Grand potential of free fermions on a two-dimensional net with coordination 4 and 6 at T = 1/4

The infinite net has sites A, B and C in each cell (r₁,r₂). The bonds are A–B, A–B(−1,0), A–C, A–C(0,−1), B–B(0,1), B–C, B–C(1,−1), C–C(0,1) and their translates, where a bare letter means cell 0. Spinless fermions hop with the one-particle matrix h, whose elements are −1 on every bond, with site energies 0 on A, C and 2 on B measured from the chemical potential. With Boltzmann's constant 1, bound W = 1/3 − T ln 2 − Ω, where Ω is the grand potential per site.

Bounds are rounded outwards (lower ones down, upper ones up), and the gaps between them come from the printed numbers.

Over h's eigenvalues ε, Ω = ⟨ε⟩/2 − T⟨ln 2cosh(ε/2T)⟩. So W is the mean of g(x) = (1/4) ln cosh(2√x) over the spectrum of x = h². As a sum of T ln(1 + x/ν²) over Matsubara frequencies ν, g has derivatives of alternating sign. The absolute entries of h map the site weights (2, 3, 2) to (10, 20, 14), at most 7 times as much, so x ≤ 49.

Summing the squares in a row of hᵏ gives the diagonal of h²ᵏ.
At A, h²: 4×1² = 4; h⁴: 4² + 4×2² + 12×1² = 44; h⁶: 2×13² + 2×9² + 2×6² + 2×4² + 8×3² + 3×2² + 14×1² = 702; h⁸: 44² + 2×41² + 2×32² + 2×30² + 2×23² + 2×19² + 2×18² + 2×17² + 2×10² + 2×9² + 6×6² + 2×5² + 4×4² + 2×3² + 10×2² + 22×1² = 12924.
At B, h²: 2² + 6×1² = 10; h⁴: 10² + 2×4² + 2×3² + 4×2² + 12×1² = 178; h⁶: 32² + 2×27² + 2×17² + 2×13² + 2×6² + 2×5² + 2×4² + 8×3² + 4×2² + 16×1² = 3656; h⁸: 178² + 2×102² + 2×62² + 2×52² + 2×51² + 2×41² + 2×30² + 2×28² + 2×21² + 2×18² + 2×11² + 4×8² + 2×7² + 6×6² + 12×4² + 4×3² + 10×2² + 12×1² = 80142.
At C, h²: 6×1² = 6; h⁴: 6² + 2×3² + 4×2² + 12×1² = 82; h⁶: 2×17² + 2×15² + 2×9² + 4×5² + 5×4² + 10×3² + 2×2² + 8×1² = 1476; h⁸: 82² + 2×62² + 2×51² + 2×32² + 4×29² + 2×28² + 2×23² + 2×19² + 2×13² + 2×12² + 2×8² + 2×7² + 8×6² + 2×5² + 8×4² + 2×3² + 2×2² + 16×1² = 29734.

For k = 0, 1, …, the moments mₖ = ⟨xᵏ⟩ begin 1, 20/3, 304/3, 5834/3, 122800/3, 2718740/3, 62196034/3, 1456470574/3. The means of (49 − x)xᵏ begin 127/3, 676/3, 9062/3, 163066/3, 3298460/3, 71022226/3.

A Gauss, Radau or Lobatto rule replaces the spectrum by a few weighted nodes with the same moments up to order K, fixing none, one or both ends of x's range as nodes. The others are the roots of a polynomial that is orthogonal under the weight which vanishes at those ends. The rule integrates a Hermite interpolant of g, whose remainder has one sign, so rules with a node at 0 give lower bounds and the others upper bounds.
K = 1: Lobatto gives (127/147) g(0) + (20/147) g(49), so W ≥ 0.452.
   Gauss gives g(20/3), so W ≤ 1.118.
K = 2: Radau gives (32/57) g(0) + (25/57) g(76/5), so W ≥ 0.778.
   Radau gives 0.9692 g(676/127) + 0.03077 g(49) ≈ 0.9501 + 0.1024, so W ≤ 1.053.
K = 3: Lobatto gives 0.5209 g(0) + 0.47224 g(4531/338) + 0.006860 g(49) ≈ 0 + 0.7827 + 0.0228, so W ≥ 0.805.
   Gauss, from the roots of 256x² − 5711x + 12132, gives 0.7557 g(2.378) + 0.24434 g(19.931) ≈ 0.4521 + 0.5031, so W ≤ 0.956.
K = 4: Radau, from the roots of 2022x² − 56872x + 274637, gives 0.3655 g(0) + 0.4606 g(6.192) + 0.1739 g(21.93) ≈ 0 + 0.493 + 0.377, so W ≥ 0.870.
   Radau, from the roots of 346949x² − 7291735x + 14056386, gives 0.73195 g(2.147) + 0.26682 g(18.87) + 0.0012298 g(49) ≈ 0.4099 + 0.5333 + 0.0041, so W ≤ 0.948.
K = 5: Lobatto, from the roots of x² − 26.7514x + 117.389, gives 0.3411 g(0) + 0.46675 g(5.5322) + 0.19185 g(21.219) + 0.0002781 g(49) ≈ 0 + 0.4680 + 0.4086 + 0.0009, so W ≥ 0.877.
   Gauss, from the roots of 301159x³ − 10910788x² + 95342338x − 115642938, gives 0.6221 g(1.441) + 0.25577 g(11.385) + 0.1221 g(23.40) ≈ 0.2669 + 0.3872 + 0.2742, so W ≤ 0.929.

Gaps are relative to the last row's midpoint, W ≈ 0.914, and some odd K are skipped.
K | W ≥ | W ≤ | gap/W
6 | 0.898 | 0.927 | 3.2%
7 | 0.900 | 0.921 | 2.3%
8 | 0.907 | 0.920 | 1.4%
10 | 0.9109 | 0.9163 | 0.59%
12 | 0.9124 | 0.9149 | 0.27%
14 | 0.9130 | 0.9143 | 0.14%
16 | 0.91336 | 0.91393 | 0.062%
18 | 0.91350 | 0.91378 | 0.031%
20 | 0.91356 | 0.91371 | 0.016%
These rules and 20 exact moments took 0.2 s. The high-temperature series begins 10/3 − 304/9 + 93344/135 − 3340160/189 ≈ −17012, with growing terms. At K = 8, knowing only x ≤ 98 gives W ≤ 0.920, and having no ceiling W ≤ 0.921, which multiply the gap by 1.0 and 1.1.

Now reverse the hopping's sign on the bonds A–B and A–C and their translates.
At A, h²: 4×1² = 4; h⁴: 4² + 12×1² = 28; h⁶: 2×9² + 2×5² + 2×3² + 5×2² + 20×1² = 270.
At B, h²: 2² + 6×1² = 10; h⁴: 10² + 2×4² + 2×2² + 14×1² = 154; h⁶: 32² + 2×23² + 2×13² + 2×9² + 2×6² + 4×5² + 4×4² + 6×3² + 4×2² + 16×1² = 2904.
At C, h²: 6×1² = 6; h⁴: 6² + 2×2² + 14×1² = 58; h⁶: 2×13² + 2×11² + 4×5² + 3×4² + 4×3² + 2×2² + 16×1² = 788.
The moments become 1, 20/3, 80, 3962/3, 78640/3, 576300, …, first differing at m₂. With the same K for both models, it takes K = 4 to prove that this lowers Ω, by W ≥ 0.959 against the old bound, W ≤ 0.948.